Frustrating spins 1 on a tetrahedron with a dangling site on each vertex

All 8 sites have spin s = 1. H = Σ J Sᵢ·Sⱼ over 10 bonds:
J = 1 on 1–4, 2–4, 3–4
J = −1 on 1–5, 2–6, 3–7, 4–8
J = x on 1–2, 1–3, 2–3
As x rises from 0, bound the first point x* at which the ground state's total spin changes.

Bounds are rounded outwards (lower ones down, upper ones up), and the intercepts and slopes of the states' lines are rounded up. Percentages come from the printed bounds.

Write H = A + xB. For x ≤ 0, Lieb–Mattis applies to the sublattices {1,2,3,5,6,7} and {4,8}, of spins 6×1 = 6 and 2×1 = 2, so S = 4. Let E be the lowest energy with S = 4, and F that of the other 8 sectors. Certified diagonalization (<0.1 s) gives, at x = 0:
S | multiplets | energy ≥ | slope ⟨B⟩ ≤
0 | 91 | −6.120 | −0.162
1 | 232 | −6.583 | 0.781
2 | 280 | −6.982 | 1.503
3 | 238 | −7.378 | 2.264
4 | 154 | −7.753 | 3.000
5 | 76 | −7.239 | 3.000
6 | 28 | −6.480 | 3.000
7 | 7 | −4.237 | 3.001
The one sector left out has energy ≥ −1.001.

Split B into solvable pieces, with S(…) summing spins:
  0.5 S(1,2,3)² ≥ 0
Subtract the squares' s(s+1) terms, 1.5×2 = 3. So B ≥ −3. By Weyl, F ≥ −7.378 − 3x while E's state at x = 0 gives E ≤ −7.752 + 3x, so x* ≥ 0.374/6 ≥ 0.0623.

E and F are concave, so they lie above their chords and below their states' lines ⟨A⟩ + x⟨B⟩. The spin holds while one of E's lines is under F's chords, and has changed once one of F's lines is under E's chords. A coarse scan first finds the spin changed at x = 0.5, so start there.
x = 0.5: E ≥ −6.253 with line −7.752 + 3x, and F ≥ −6.572 (S = 2) with line −6.664 + 0.187x.
  −7.752 + 3x minus F's chord is −0.374 at 0 and 0.32 at 0.5, so x* ≥ 0.5×0.374/0.694 ≥ 0.26.
  −6.664 + 0.187x minus E's chord is 1.089 at 0 and −0.3175 at 0.5, so x* ≤ 0.5×1.089/1.4065 ≤ 0.39.
x = 0.3: E ≥ −6.853 with line −7.752 + 3x, and F ≥ −6.778 (S = 3) with line −7.286 + 1.697x.
  [0, 0.3] is safe: at worst, at 0.3, −6.852 < −6.778.
  −7.752 + 3x minus F's chord is −0.074 at 0.3 and 0.32 at 0.5, so x* ≥ 0.3 + 0.2×0.074/0.394 ≥ 0.337.
  −7.286 + 1.697x minus E's chord is 0.0761 at 0.3 and −0.1845 at 0.5, so x* ≤ 0.3 + 0.2×0.0761/0.2606 ≤ 0.359.
x = 0.37: E ≥ −6.6428 with line −7.7526 + 2.9998x, and F ≥ −6.6642 (S = 3) with line −7.2323 + 1.5359x.
  −7.7526 + 2.9998x minus F's chord is −0.07466 at 0.3 and 0.021526 at 0.37, so x* ≥ 0.3 + 0.07×0.07466/0.096186 ≥ 0.3543.
  −7.2323 + 1.5359x minus E's chord is 0.08147 at 0.3 and −0.021217 at 0.37, so x* ≤ 0.3 + 0.07×0.08147/0.102687 ≤ 0.3556.
x = 0.355: E ≥ −6.6878 with line −7.7527 + 2.9998x, and F ≥ −6.6875 (S = 3) with line −7.2449 + 1.5707x.
  [0.3, 0.355] is safe: at worst, at 0.355, −6.6877 < −6.6875.
  −7.7527 + 2.9998x minus F's chord is −0.000271 at 0.355 and 0.021426 at 0.37, so x* ≥ 0.355 + 0.015×0.000271/0.021697 ≥ 0.3551.
  −7.2449 + 1.5707x minus E's chord is 0.0004985 at 0.355 and −0.020941 at 0.37, so x* ≤ 0.355 + 0.015×0.0004985/0.0214395 ≤ 0.3554.

So 0.3551 ≤ x* ≤ 0.3554. The width is 0.084% of the lower end, and Weyl's bound reached 18% of that end. To first order in x, S = 3 would cross at (−7.378 + 7.753)/(3 − 2.264) ≈ 0.510. Classical spins start to cant near 0.333. Further diagonalization finds a ground state with S = 3 at x = 0.357; S = 2 at x = 0.5; S = 0 at x = 1 and 1.5; S = 1 at x = 2 and 3; S = 2 at x = 5 and 10.